Extinction rate of an epidemic with temporary immunity

Each site of an infinite chain is empty (0) or holds a particle (infected, I, or recovered and immune, R). Strings of adjacent sites change as follows:
I → R at rate 1
R → 0 at rate 0.75
I0 → II and 0I → II at rate 0.75 each
IR → II and RI → II at rate 1 each
I0 → 0I and 0I → I0 at rate 0.25 each
Bound the gap α above the empty state: the supremum of the rates at which the mean particle number decays exponentially from every finite start.

Bounds are rounded outwards (lower ones down, upper ones up). The percentage width comes from the printed bounds.

Let [w] count the occurrences of a pattern w, with * for any site, and let a prime denote the expected rate of change. Empty sites can be eliminated, as in [I0] = [I] − [II] − [IR]. Then
[I]′ = 0.5[I] − 1.5[II] + 0.25[IR] + 0.25[RI]
[R]′ = [I] − 0.75[R] − [IR] − [RI]
[II]′ = 1.5[I] − 4[II] + 0.25[IR] + 0.25[RI] + 2[I*I] − 1.5[III] + 0.25[IIR] + 0.25[RII]

Lower bounds. These equations need not close. It is enough to find a combination F, at least a multiple of the particle number, with F′ ≤ −γF in every finite configuration; then α ≥ γ.
- F = 20[I] + 3[R] has F′ = 13[I] − 2.25[R] − 30[II] + 2[IR] + 2[RI]. On the configurations I, R, II, IR, RI, RR, −F′/F is −0.65, 0.75, 0.10, −0.55, −0.55, 0.75. In general −F′ + 0.65F = 0.2[R] + 2[0R] + 30[II] + 2[R0] + 4[RR] ≥ 0, which does not show decay.
- F = 100[I] + [R] − 49[II] = 51[I] + [R] + 49[0I] + 49[RI] has F′ = −22.5[I] − 0.75[R] + 46[II] + 11.75[IR] + 11.75[RI] − 98[I*I] + 73.5[III] − 12.25[IIR] − 12.25[RII]. On the configurations I, R, II, IR, RI, RR, −F′/F is 0.23, 0.75, −0.01, 0.11, 0.11, 0.75. In general −F′ + 0.01F = 0.76[R] + 0.51[II] + 23.5[0I0] + 11.75[0IR] + 98[I0I] + [III] + 0.5[IIR] + 98[IRI] + 11.75[RI0] + 0.5[RII] ≥ 0, which does not show decay.

Upper bounds. Ending the process once its particles span more than 2 sites only speeds the decay. The shapes I, R, II, IR, RI, RR then have the generator G = [[−2.5,1,1.5,0,0,0], [0,−0.75,0,0,0,0], [0,0,−4,1,1,0], [0.75,0,1,−3.75,0,1], [0.75,0,1,0,−3.75,1], [0,1.5,0,0,0,−1.5]]. The vector f = (13, 11, 8, 13, 13, 22) has −Gf = (9.5, 8.25, 6, 9, 9, 16.5) ≤ 0.750f, so α ≤ 0.750. Widths 1, 2, 3, 5, 7 with f optimized give 0.750, 0.750, 0.750, 0.582, 0.374 (the last in 2 s).

An F with F′ ≥ −γF likewise gives α ≤ γ. Linear programs over the patterns up to each length, verified in integers, give:
length | α ≥ | α ≤ | seconds
1 | fails (≈ −0.65) | 0.750 | 0.2
2 | none | 0.469 | 0.2
3 | 0.113 | 0.332 | 0.3
4 | 0.150 | 0.271 | 0.7
5 | 0.163 | 0.238 | 7

So 0.163 ≤ α ≤ 0.238, a width of 32% of the upper bound. Of the lengths tried, 3 is the first to prove exponential extinction.